Weighted clusters for the spin-1/2 Heisenberg model on the bond-decorated Union Jack lattice, J = (1, 1, 1)

Spins 1/2 sit on the infinite Union Jack lattice with an extra site on every bond. Its 2D cell has eight sites (A, B, C1, C2, D1 to D4), and C1(−1,0) is C1 shifted by (−1,0) cells. Each cell's twelve bonds form three symmetry classes:
class 1, J₁ = 1: A–C1, A–C1(−1,0), A–C2, A–C2(0,1) (making a connected net)
class 2, J₂ = 1: A–D1, A–D2, A–D3, A–D4(−1,−1) (making four-arm stars)
class 3, J₃ = 1: B–D1, B–D2(0,1), B–D3(1,0), B–D4 (making four-arm stars)
H = Σ J Sᵢ·Sⱼ counts each bond once, with ħ = 1. Bound the ground-state energy per site, e.

Bounds are rounded outwards (lower ones down, upper ones up). Unless stated otherwise, gaps and percentages come from the printed numbers.

Let c₁, c₂, c₃ be the means of ⟨S·S⟩ over each class. Then e = 0.5 c₁ + 0.5 c₂ + 0.5 c₃. Adding angular momenta shows 4c₃ ≥ −3/2 on a four-arm star (B, D1, D4, D2(0,1), D3(1,0)) and 4c₁ + 4c₂ ≥ −5/2 on an eight-arm star. Multiplying by 0.125 and 0.125 and summing gives e ≥ −0.5000.

Any state bounds e from above. These repeat a unit along the given cell vectors, perhaps with commuting or disjoint gates on top, so that interval arithmetic can evaluate them on the infinite lattice.
optimized unit | repeated by | e ≤
eight unentangled spins | (1,0) (0,1) | −0.375 + 10⁻⁶
eight spins with 12 commuting gates exp(−iθSᶻSᶻ), one a bond, in local axes | (1,0) (0,1) | −0.4787
one 16-site cluster | (1,1) (1,−1) | −0.4585
one 16-site cluster joined by three 4-site gates | (1,1) (1,−1) | −0.4840

For Anderson's cluster bound, spread one cell's total couplings, 4 for c₁, 4 for c₂ and 4 for c₃, over the matching terms in a cluster, to make an operator W. Averaged over its symmetry copies, ⟨W⟩ = 8e in the ground state, so e ≥ λ/8 for its lowest eigenvalue λ. The weights can be tuned, and other terms added with weights that cancel over equivalent places, since neither changes that average. These are six of 49 clusters tried with tuned weights, each the best trade-off of bound and simplicity in its size range, except V, picked as a weaker contrast:
I, D1 with its two neighbours and four further sites: D1, A, B, D4(−1,−1), D4, C1, C2(0,1)
II, D1 with its two neighbours and six further sites: D1, A, B, D4(−1,−1), D4, C1, C2(0,1), D2(0,1), D3(1,0)
III, D1 with its two neighbours and eight further sites: D1, A, B, C1, C2(0,1), D2, D3, D2(0,1), D3(1,0), C2, C1(−1,0)
IV, D1 with its two neighbours and ten further sites: D1, A, B, D4(−1,−1), D4, C1, C2(0,1), D2, D3, D2(0,1), D3(1,0), C2, C1(−1,0)
V, A with its eight neighbours and four further sites: A, D1, D2, D3, D4(−1,−1), C1, C2, C1(−1,0), C2(0,1), B, B(−1,0), B(0,−1), B(−1,−1)
VI, D1 with its two neighbours and eleven further sites: D1, A, B, D4(−1,−1), D4, C1, C2(0,1), D2, D3, D2(0,1), D3(1,0), A(1,1), C2, C1(−1,0)

The table has certified lower bounds on e, with the number of free weights in brackets. The gap is from a row's best bound to the best trial state's energy, relative to that energy's magnitude, 0.4840.
cluster | sites | bonds by class | equal weights | tuned weights | added pair terms | added four-site terms | gap | seconds
I | 7 | 2+2+2 | −0.6103 | −0.6043 (2) | none free | none free | 25% | <0.1
II | 9 | 2+2+4 | −0.5571 | −0.5550 (3) | −0.5469 (7) | −0.5454 (26) | 13% | 0.2
III | 11 | 4+3+3 | −0.5255 | −0.5230 (3) | −0.5167 (10) | −0.5167 (65) | 6.8% | 0.4
IV | 13 | 4+4+4 | −0.4972 | −0.4963 (5) | −0.4884 (19) | not run | 0.91% | 1
V | 13 | 4+4+4 | −0.6065 | none free | none free | none free | 25% | 0.2
VI | 14 | 4+5+4 | −0.5238 | −0.4962 (6) | −0.4880 (23) | not run | 0.83% | 4
On VI, tuned weights close 69% of the gap from −0.5238 and added pair terms 21%. The 11 sites of III beat the 13 of V by 0.0898.

Number the sites of IV from 1 to 13. Each row's terms share its weight evenly.
for | terms | equal weight | mean in a ground state of that W | tuned weight
c₁ | 2–6, 2–7 | 2 | −0.314 | 2
c₁ | 2–12, 2–13 | 2 | −0.314 | 2
c₂ | 1–2 | 1 | −0.286 | 1.2
c₂ | 2–4 | 1 | −0.314 | 0.9
c₂ | 2–8, 2–9 | 2 | −0.314 | 1.9
c₃ | 1–3 | 1 | −0.335 | 1.2
c₃ | 3–5 | 1 | −0.386 | 0.9
c₃ | 3–10, 3–11 | 2 | −0.386 | 1.9
Equal weights let c₃ be −0.386 on 3–5 but −0.335 on the equivalent 1–3. Tuning gives these two terms the weights 0.90 and 1.2, and both means become −0.373 in a mixture of the tuned W's lowest states. For total Sᶻ = 5/2, 7/2, 9/2, 11/2, 13/2, W's lowest levels are −3.9701, −3.9701, −3.9701, −1.5233, 3.0000, and no other sector goes below the least of them. With these rounded weights, interval Cholesky factorization proves W ≥ −3.9702, so e ≥ −0.4963.

That optimum still tells apart operators that the lattice makes equivalent. Added terms equalize the sets (a), (b) and (c) in turn, each the best of up to four tried, using eight of the 14 further free weights.
set | added terms | mean just before its turn | weight
(a) | S·S on 1–6, 1–7 | 0.228 | 1.15
(a) | S·S on 4–12, 4–13 | 0.250 | 0.33
(a) | S·S on 6–8, 7–9 | 0.250 | 0.25
(a) | S·S on 6–11, 7–10 | 0.224 | −2.14
(a) | S·S on 8–12, 9–13 | 0.250 | 0.41
(b) | S·S on 1–8, 1–9 | 0.224 | −0.29
(b) | S·S on 4–8, 4–9 | 0.250 | 0.29
(c) | S·S on 1–12, 1–13 | 0.226 | −0.82
(c) | S·S on 4–6, 4–7 | 0.241 | 0.24
(c) | S·S on 6–9, 7–8 | 0.232 | 0.15
(c) | S·S on 8–13, 9–12 | 0.232 | 0.43
The eight earlier weights are now 2.1, 1.9, 1.1, 0.99, 1.91, 1.06, 0.87, 2.07. With this rounding, W ≥ −3.9235, so e ≥ −0.4905, a gain of 0.0058. With unrounded weights, the three steps bring 81%, 11% and 8% of the gain. The table's −0.4884 comes from a separate certificate, with all 19 free weights tuned to seven decimals.

The best lower bound is the table's entry for VI with added pair terms, whose certificate isn't printed. So −0.4880 ≤ e ≤ −0.4840, which is 0.1090 to 0.1130 below the unentangled state's −0.375. Quantum Monte Carlo on 800 sites at temperature 1/40 gives an uncertified −0.4848 ± 0.0001, 80% of the way from the lower bound to the upper.
uncertified mean | optimum of cluster VI | best trial state | difference × coefficient in e
c₁ | −0.3122 | −0.3075 | 0.0024
c₂ | −0.2949 | −0.2937 | 0.0006
c₃ | −0.3689 | −0.3670 | 0.0010
The last column adds up to 0.0040, which is cluster VI's gap.

Retuning cluster IV, without added terms, at other values of J₂ gives these bounds, beside its uncertified means:
J₂ | e ≥ | c₁ | c₂ | c₃
0.25 | −0.3972 | −0.37 | −0.21 | −0.37
0.5 | −0.4259 | −0.35 | −0.25 | −0.37
0.75 | −0.4595 | −0.33 | −0.28 | −0.37
1.25 | −0.5353 | −0.30 | −0.32 | −0.37
1.5 | −0.5760 | −0.28 | −0.33 | −0.37
2 | −0.6606 | −0.26 | −0.34 | −0.37
Used as a trial state at another J₂, the original ground state has energy e + (0.5 c₂)(J₂ − 1), which can't be below that row's bound. Since e ≤ −0.4840, J₂ = 2 gives c₂ ≥ (−0.6606 + 0.4840)/0.5 ≥ −0.354 and J₂ = 0.5 gives c₂ ≤ (−0.4259 + 0.4840)/(−0.25) ≤ −0.232.